Ising network of six spins with a mode that stretches three bonds

With Pauli matrices X, Y, Z, and no cut-off on the quanta, whose energy is the unit,
H = h + a†a + gV(a + a†), g = 0.3,
h = 0.25(X₁ + X₂ + X₃ + X₄ + X₅ + X₆) + 0.5(Z₁Z₂ + Z₁Z₃ + Z₂Z₃ + Z₂Z₄ + Z₂Z₅ + Z₂Z₆ + Z₃Z₄ + Z₃Z₆ + Z₄Z₅),
V = Z₁Z₂ + Z₃Z₆ + Z₄Z₅.
Enclose the lowest energy E.

Bounds are rounded outwards (lower ones down, upper ones up). Gaps come from the printed numbers.

h has the lowest level −2.935. With |A|² = A†A, dropping |a + gV|² leaves h − 0.09V² ≥ −3.525, where
V² = 3 + 2(Z₁Z₂Z₃Z₆ + Z₁Z₂Z₄Z₅ + Z₃Z₄Z₅Z₆).
The bound ignores the commutators
C = [h, V] = −0.5i(Y₁Z₂ + Z₁Y₂ + Y₃Z₆ + Z₃Y₆ + Y₄Z₅ + Z₄Y₅),
D = [V, C] = −X₁ − X₂ − X₃ − X₄ − X₅ − X₆,
C†C = 1.5 + 0.5(X₁X₂ + X₃X₆ + X₄X₅) + 0.5(Y₁Z₂Y₃Z₆ + Y₁Z₂Z₃Y₆ + Z₁Y₂Y₃Z₆ + Z₁Y₂Z₃Y₆ + Y₁Z₂Y₄Z₅ + Y₁Z₂Z₄Y₅ + Z₁Y₂Y₄Z₅ + Z₁Y₂Z₄Y₅ + Y₃Y₄Z₅Z₆ + Y₃Z₄Y₅Z₆ + Z₃Y₄Z₅Y₆ + Z₃Z₄Y₅Y₆).

Eigenstates have ⟨[H, Va]⟩ = ⟨(C − V)a − gV²⟩ = 0. Adding cg times this and its adjoint turns the square into |a + g(1 − c)V − gcC|², and leaves h − g²[(1 + c²)V² − c(1 − c)D + c²C†C]. Its lowest level, a lower bound on E for any c, is at least −3.521 at c = 0.03, −3.519 at 0.05, −3.519 at 0.1, −3.524 at 0.15 and −3.535 at 0.2 (near the best of eleven values tried, 20 ms in all). For c = 0.1 the operator is
h − 0.0909V² + 0.0081D − 0.0009C†C = −0.27405 + 0.2419(X₁ + X₂ + X₃ + X₄ + X₅ + X₆) − 0.00045(X₁X₂ + X₃X₆ + X₄X₅) + 0.5(Z₁Z₂ + Z₁Z₃ + Z₂Z₃ + Z₂Z₄ + Z₂Z₅ + Z₂Z₆ + Z₃Z₄ + Z₃Z₆ + Z₄Z₅) − 0.00045(Y₁Z₂Y₃Z₆ + Y₁Z₂Z₃Y₆ + Z₁Y₂Y₃Z₆ + Z₁Y₂Z₃Y₆ + Y₁Z₂Y₄Z₅ + Y₁Z₂Z₄Y₅ + Z₁Y₂Y₄Z₅ + Z₁Y₂Z₄Y₅ + Y₃Y₄Z₅Z₆ + Y₃Z₄Y₅Z₆ + Z₃Y₄Z₅Y₆ + Z₃Z₄Y₅Y₆) − 0.1818(Z₁Z₂Z₃Z₆ + Z₁Z₂Z₄Z₅ + Z₃Z₄Z₅Z₆).

The adiabatic bound works with the coordinate q = (a + a†)/2 instead. The zero-point energy of an oscillator of frequency κ gives a†a ≥ (1 − κ²)q² − (1 − κ)/2, and what is left can be minimized at each q. The lowest level of h + 0.6qV is concave in q, so it lies above its chords, and its slope is at most 1.8 in size. At q = −1.2, −1, …, 1.2 it is at least −2.973, −2.71, −2.521, −2.492, −2.59, −2.739, −2.936, −3.184, −3.474, −3.79, −4.12, −4.458, −4.801. With κ = 0.3 the worst piece is −2.768 − 1.69q + 0.91q² − 0.35, at q ≈ 0.929, so E ≥ −3.903. A finer and wider grid gives −3.902 at κ = 0.3, and a coherent state at q = 0.85 gives E ≤ −3.480.

Ritz gives −3.285 with 1 quantum, −3.429 with 2, −3.4931 with 4 and −3.4965500 with 8. From below, E ≥ x if every 64×64 pivot Fₙ = h + n − x − (n + 1)g²VFₙ₊₁⁻¹V is positive, where a completed square shows Fₙ ≥ n/2 for large n. With that and Ritz at 17 quanta, E is in [−3.4965509, −3.4965508] (0.1 s). Relative to the shift from h's level (≈ 0.562) the gaps are 5.1% (square), 4.0% (commutator) and 72% (adiabatic).

uncertified means | h | V² | D | C†C
lowest level at c = 0 | −2.83 | 7.77 | 1.77 | 1.69
at c = 0.1 | −2.82 | 7.85 | 1.70 | 1.68
Ritz state, with ⟨a†a⟩ ≈ 0.68 | −2.79 | 8.00 | 1.55 | 1.71

As g varies, with the lower bounds on the left:
g | square | commutator (c) | adiabatic (κ) | E | coherent state
0.075 | −2.963 | −2.962 (0.15) | −3.092 (0.85) | [−2.960, −2.959] | −2.955
0.15 | −3.055 | −3.051 (0.1) | −3.292 (0.65) | [−3.042, −3.041] | −3.027
0.225 | −3.234 | −3.229 (0.1) | −3.555 (0.45) | [−3.212, −3.211] | −3.190
0.3 | −3.525 | −3.519 (0.1) | −3.902 (0.3) | [−3.497, −3.496] | −3.480
0.45 | −4.456 | −4.451 (0.05) | −4.889 (0.15) | [−4.430, −4.429] | −4.422
0.6 | −5.830 | −5.826 (0.03) | −6.288 (0.1) | [−5.809, −5.808] | −5.805